Choosing moments to bound the energy of [10]annulene in the Hubbard model

The molecule is C₁₀H₁₀, with the SMILES C1=CC=CC=CC=CC=C1. Its 10 carbons, numbered in that order, have one π orbital each, and the 10 bonds are 1–2–…–10 and 1–10. The Hamiltonian is H = −t Σ hᵢⱼ + U Σ nᵢ↑nᵢ↓, where hᵢⱼ = Σσ (c†ᵢσ cⱼσ + h.c.) hops along a bond. Here t = 1 and U = 1, so energies are in units of t.

E₀ is the lowest energy of this finite lattice model with 10 π electrons. Which of 10 families of constraints raise a lower bound on it most?

Bounds are rounded outwards (lower ones down, upper ones up), and in the table of candidates, shares between 1.5% and 2% are rounded down. Unless stated otherwise, gaps and percentages come from the printed numbers.

The Hückel levels are ±2, ±1.618 (twice) and ±0.618 (twice), so 10 free electrons close a shell below a gap of 1.236, at a total of −12.94. With the interaction, the best determinant found gives E₀ ≤ −10.4442, and a Lanczos vector of spin 0 over 63,504 determinants gives E₀ ≤ −10.6144. Their difference, 0.1702, serves as the correlation energy.

A ground state makes the matrix ⟨A†B⟩ positive semidefinite for A, B in any list of operators, and has ⟨A†(Σnᵢ − 10)⟩ = 0, so the least ⟨H⟩ under these conditions is a lower bound. The first list has 1, cᵢσ, nᵢ, nᵢ↑nᵢ↓, cᵢ↑cᵢ↓, the spins Sᵢ and their adjoints. Averaging over spin rotations, particle–hole conjugation and the 20 permutations of the atoms that preserve H leaves 24 unknown moments, and the bound is −12.9443, which up to rounding is no better than dropping the interaction. No state has the optimal moments found. They make atom 1 empty, single and double with probabilities p₀ = 0.000, p₁ = 1.000 and p₂ = 0.000, for which Cauchy–Schwarz limits √(⟨h₁₂⟩² + ⟨h₁,₁₀⟩²) to √(8p₁)(√p₀ + √p₂) = 0.00, yet they have √(1.294² + 1.294²) = 1.83.

At atom 1 the equations of motion are
  [c₁↑, H] = −c₂↑ − c₁₀↑ + n₁↓c₁↑,
  [n₁↓c₁↑, H] = n₁↓c₁↑ − (n₁↓c₂↑ − S⁻₁c₂↓ + c†₂↓c₁↑c₁↓) − (n₁↓c₁₀↑ − S⁻₁c₁₀↓ + c†₁₀↓c₁↑c₁↓).
They suggest some of these 10 candidates, each taken together with adjoints, spin-rotated images and i ↔ j:
- Hubbard operators: nᵢ↓cᵢ↑ on the 10 atoms
- bond hops: c†ᵢσ cⱼσ′ on the 10 bonds
- spin-dressed electrons: Sᶻᵢcⱼ↑ + S⁻ᵢcⱼ↓ on the 10 bonds
- charge-dressed electrons: nᵢcⱼ↑ on the 10 bonds
- pair-dressed holes: c†ⱼ↓cᵢ↑cᵢ↓ on the 10 bonds
- spin twists: Sᵢ×Sⱼ on the 10 bonds
- spin-dressed Hubbard operators: Sᶻᵢ(nⱼ↓ − ½)cⱼ↑ + S⁻ᵢ(nⱼ↑ − ½)cⱼ↓ on the 10 bonds
- distant spin dressings: Sᶻᵢcₖ↑ + S⁻ᵢcₖ↓ on the 10 pairs i, k two bonds apart
- distant hops: c†ᵢσ cₖσ′ on the 10 pairs i, k two bonds apart
- two-site density matrices: ρ ⪰ 0 on the 10 bonds

Each round tries every candidate left. The table gives the share of the remaining gap that it closes, and the best is kept. A row ends when its family is kept. We stop after six rounds. Figures for sets whose bounds aren't printed use unrounded values.

candidate | round 1 | round 2 | round 3 | round 4 | round 5 | round 6
Hubbard operators | 94%
bond hops | 83% | 0% | 0.4% | 8% | 9%
spin-dressed electrons | 0% | 47%
charge-dressed electrons | 53% | 19% | 5% | 15% | 9% | 5%
pair-dressed holes | 44% | 9% | 1% | 8% | 3% | 10%
spin twists | 0% | 0% | 0% | 2% | 5% | 1.5%
spin-dressed Hubbard operators | 0% | 19% | 16% | 41%
distant spin dressings | 0% | 30% | 33%
distant hops | 0% | 0% | 0% | 0.3% | 0% | 7%
two-site density matrices | 26% | 0% | 0% | 0% | 2% | 0.4%

round | added | moments | largest block | seconds for the kept set | E₀ ≥ | gap/correlation energy
1 | Hubbard operators | 29 | 6 | 0.1 | −10.7469 | 78%
2 | spin-dressed electrons | 44 | 11 | 0.1 | −10.6847 | 41%
3 | distant spin dressings | 68 | 16 | 0.2 | −10.6615 | 28%
4 | spin-dressed Hubbard operators | 97 | 21 | 0.2 | −10.6424 | 16%
5 | bond hops | 118 | 21 | 0.3 | −10.6399 | 15%
6 | pair-dressed holes | 152 | 26 | 0.3 | −10.6374 | 14%

The spin-dressed electrons work together with the Hubbard operators: they raise the bound by under 0.001 in round 1, but by 0.0622 in round 2. Once the Hubbard operators are in, the gain from bond hops falls from 1.937 to under 0.001. Leaving one family out of the final set multiplies its gap by 5.8 (Hubbard operators), 1.26 (spin-dressed electrons), 2.3 (distant spin dressings), 1.38 (spin-dressed Hubbard operators), 1.17 (bond hops) and 1.11 (pair-dressed holes).

Here are some uncertified moments of the optima found, beside the symmetry-averaged trial state's. Spin correlations are left out where the energy needn't fix them yet.

moment | round 1 | round 2 | round 6 | trial state
⟨n₁↑n₁↓⟩ | 0.191 | 0.203 | 0.211 | 0.216
⟨h₁₂⟩ | 1.266 | 1.272 | 1.275 | 1.277
⟨S₁·S₂⟩ | – | −0.203 | −0.198 | −0.190

The mean occupations per one-electron orbital, each rounded on its own, are:

level | round 1 | round 2 | round 6 | trial state
−2.000 | 1.992 | 1.992 | 1.989 | 1.990
−1.618 | 1.988 | 1.990 | 1.990 | 1.988
−0.618 | 1.927 | 1.949 | 1.966 | 1.979
0.618 | 0.073 | 0.051 | 0.034 | 0.021
1.618 | 0.012 | 0.010 | 0.010 | 0.012
2.000 | 0.008 | 0.008 | 0.011 | 0.011

With the multipliers checked in interval arithmetic, the families kept give −10.6374 ≤ E₀ ≤ −10.6144. For other values of U, here is the bracket with the first list and Hubbard operators, and the share of it that one more family closes.

U | 2 | 4 | 8 | 16
E₀ ≤ | −8.638 | −5.834 | −3.314 | −1.727
E₀ ≥ | −9.078 | −6.783 | −4.321 | −2.394
bond hops | 0% | 0% | 0% | 0%
spin-dressed electrons | 50% | 49% | 51% | 54%
charge-dressed electrons | 17% | 16% | 18% | 16%
pair-dressed holes | 8% | 7% | 5% | 2%
spin twists | 0% | 0% | 0% | 0%
spin-dressed Hubbard operators | 21% | 29% | 50% | 58%
distant spin dressings | 28% | 25% | 20% | 10%
distant hops | 0% | 0% | 0% | 0%
two-site density matrices | 0% | 0% | 0% | 0%